The ³L terms of i⁸ with Coulomb repulsion on a sphere: a test of Hund's first rule by pair counting

Eight electrons occupy the 26 states of one l = 6 shell, without spin–orbit coupling. With n_λ the number of pairs of orbital angular momentum λ,
H = 100 n₀ + 28 n₁ + 29 n₂ + 6 n₃ + 8 n₄ − 6 n₅ − 2 n₆ − 12 n₇ − 6 n₈ − 14 n₉ − 4 n₁₀ − 11 n₁₁ + 22 n₁₂,
scaled and rounded from Coulomb repulsion on a sphere's surface, less its monopole part. Bound E, the lowest of the 607 ³L terms, and compare it with the term that Hund's rules pick.

Bounds are rounded outwards (lower ones down, upper ones up), the certificate's collected terms down, and the distance to Hund's term up. Gaps and percentages come from the printed numbers.

Hund's term ⁹Z occurs once and contains the determinant with m = 6, 5, 4, 3, 2, 1, 0, −1 up. That has n₁ = 9/13, n₃ = 21/13, n₅ ≈ 2.98, n₇ ≈ 4.83, n₉ ≈ 7.27 and n₁₁ ≈ 10.62, so, from the unrounded numbers, E(⁹Z) ≈ −265.26.

Minimizing ⟨H⟩ over mean n_λ ≥ 0, under conditions that every state obeys, bounds E from below. Of the 28 pairs, spin 1 makes Y = n₁ + n₃ + n₅ + n₇ + n₉ + n₁₁ = S(S + 1)/2 + 3·8·6/8 = 19 triplets. L = 8 fixes X = 2 n₁ + 6 n₂ + 12 n₃ + 20 n₄ + 30 n₅ + 42 n₆ + 56 n₇ + 72 n₈ + 90 n₉ + 110 n₁₀ + 132 n₁₁ + 156 n₁₂ at 72 + 8·6·42 = 2088. So E ≥ −304.2, at n₇ = 135/17, n₈ = 9 and n₉ = 188/17. The squares of the charge and spin multipoles of rank k ≤ 12 can't be negative: G_k = 8 + 2 Σ R_k n_λ ≥ 0 and G′_k = 24 + 2 (Σ_(λ odd) − 3 Σ_(λ even)) R_k n_λ ≥ 0, with the 6j symbol R_k = 13(−1)^λ{6 6 λ; 6 6 k}. With v particles unpaired (the seniority), the quasi-spin Casimir gives n₀ = (8 − v)(20 − v)/52. The levels divide into 12 with v = 4, 108 with v = 6 and 487 with v = 8, so n₀ ≤ 16/13.

Each step imposes the violated condition that raises the bound most. Bounds come from the unrounded minima.
1. G₂ = 8 + (770 n₀ + 715 n₁ + 609 n₂ + 460 n₃ + 280 n₄ + 85 n₅ − 105 n₆ − 266 n₇ − 370 n₈ − 385 n₉ − 275 n₁₀ + 484 n₁₂)/385 is −17.2 there. Imposing G₂ ≥ 0 gives E ≥ −228.1, at n₅ ≈ 1.49, n₆ = 9, n₇ ≈ 8.50 and n₁₁ ≈ 9.01. In its place, G′₉ (which was −1.7) would give −301.1, G′₈ (which was −4.2) would give −301.7 and G₆ (which was −0.43) would give −303.3.
2. G₄ = 8 + (47124 n₀ + 35904 n₁ + 17136 n₂ − 2907 n₃ − 17297 n₄ − 20880 n₅ − 12600 n₆ + 3066 n₇ + 16542 n₈ + 16632 n₉ − 1584 n₁₀ − 22869 n₁₁ + 9801 n₁₂)/23562 is −5.77 there. Imposing G₄ ≥ 0 gives E ≥ −216.1, at n₃ ≈ 0.3420, n₅ ≈ 9.320, n₈ = 9, n₉ ≈ 1.817 and n₁₁ ≈ 7.521. In its place, G₅ (which was −7.5) would give −224.3 and G′₁₀ (which was −3.7) would give −225.9.
3. G′₄ = 24 − (47124 n₀ − 11968 n₁ + 17136 n₂ + 969 n₃ − 17297 n₄ + 6960 n₅ − 12600 n₆ − 1022 n₇ + 16542 n₈ − 5544 n₉ − 1584 n₁₀ + 7623 n₁₁ + 9801 n₁₂)/7854 is −9.27 there. Imposing G′₄ ≥ 0 gives E ≥ −214.9, at n₃ ≈ 0.623, n₅ ≈ 7.90, n₆ ≈ 1.87, n₈ ≈ 7.13, n₉ ≈ 3.13 and n₁₁ ≈ 7.35. In its place, G₇ (which was −0.065) would give −216.1.
4. G₇ = 8 − (106590 n₀ + 35530 n₁ − 36822 n₂ − 43605 n₃ + 6935 n₄ + 40185 n₅ + 8145 n₆ − 36411 n₇ − 8145 n₈ + 41415 n₉ − 29425 n₁₀ + 9075 n₁₁ − 1089 n₁₂)/53295 is −0.33 there. Imposing G₇ ≥ 0 gives E ≥ −214.9, at n₃ ≈ 0.645, n₅ ≈ 7.78, n₆ ≈ 1.87, n₇ ≈ 0.188, n₈ ≈ 7.13, n₉ ≈ 3.00 and n₁₁ ≈ 7.38.
Now all 24 hold. For a certificate, subtract the conditions with rounded multipliers, collect terms, and give all 28 pairs the lowest coefficient:
H ≥ H − 9.35 G₂ − 3 G₄ − 0.133 G′₄ − 0.0152 G₇ + 7.53 (Y − 19) + 0.0263 (X − 2088)
≥ −300.098 + 76.128 n₀ + 13.454 n₁ + 12.465 n₂ + 3.048 n₃ + 3.637 n₄ + 3.042 n₅ + 3.047 n₆ + 3.044 n₇ + 3.050 n₈ + 3.047 n₉ + 5.738 n₁₀ + 3.045 n₁₁ + 13.266 n₁₂
≥ −300.098 + 28·3.042 ≥ −215.0. The unrounded certificate, which isn't printed, proves the stronger −214.9.

The best ³L vector in 11,061 determinants, with n_λ ≈ 0.02, 0.63, 0.35, 1.64, 1.07, 2.84, 2.28, 3.47, 3.02, 4.19, 2.18, 6.23, 0.08, gives E ≤ −167.0. Its excess of 48.0 over −215.0 comes from the certificate's terms (multiplier times value in the unrounded state), led by 9.35·1.56 for G₂ (30%), 3·3.90 for G₄ (24%), 10.412·0.627 for n₁ (14%), 2.696·2.18 for n₁₀ (12%) and 9.423·0.347 for n₂ (7%). The linear program (7 ms) leaves a gap of 49% of 98.3, that vector's distance to ⁹Z. For O cubic in the fermion operators, O†O + OO† ≥ 0 has no three-body part. These T1 and T2 conditions (0.3 s) raise the bound to −191.3 (gap 25%).
So 73.9 ≤ E − E(⁹Z) ≤ 98.3, with the lower bound from the run with T1 and T2, whose own certificate isn't printed. The ³L terms obey Hund's first rule, as is proved from step 1 on.

Lower and upper bounds on the lowest term of each of these types, measured from ⁹Z:
term | how many | linear program | + T1, T2 | at most
³G | 413 | 51.7 | 76.4 | 101.3
³H | 505 | 51.5 | 75.6 | 99.2
³I | 538 | 51.1 | 75.0 | 99.7
³K | 601 | 50.8 | 74.4 | 98.5
³L | 607 | 50.3 | 73.9 | 98.3
³M | 639 | 49.9 | 73.3 | 97.2
³N | 618 | 49.4 | 72.6 | 95.7
³O | 622 | 48.8 | 71.9 | 94.5
³Q | 580 | 48.2 | 71.1 | 93.2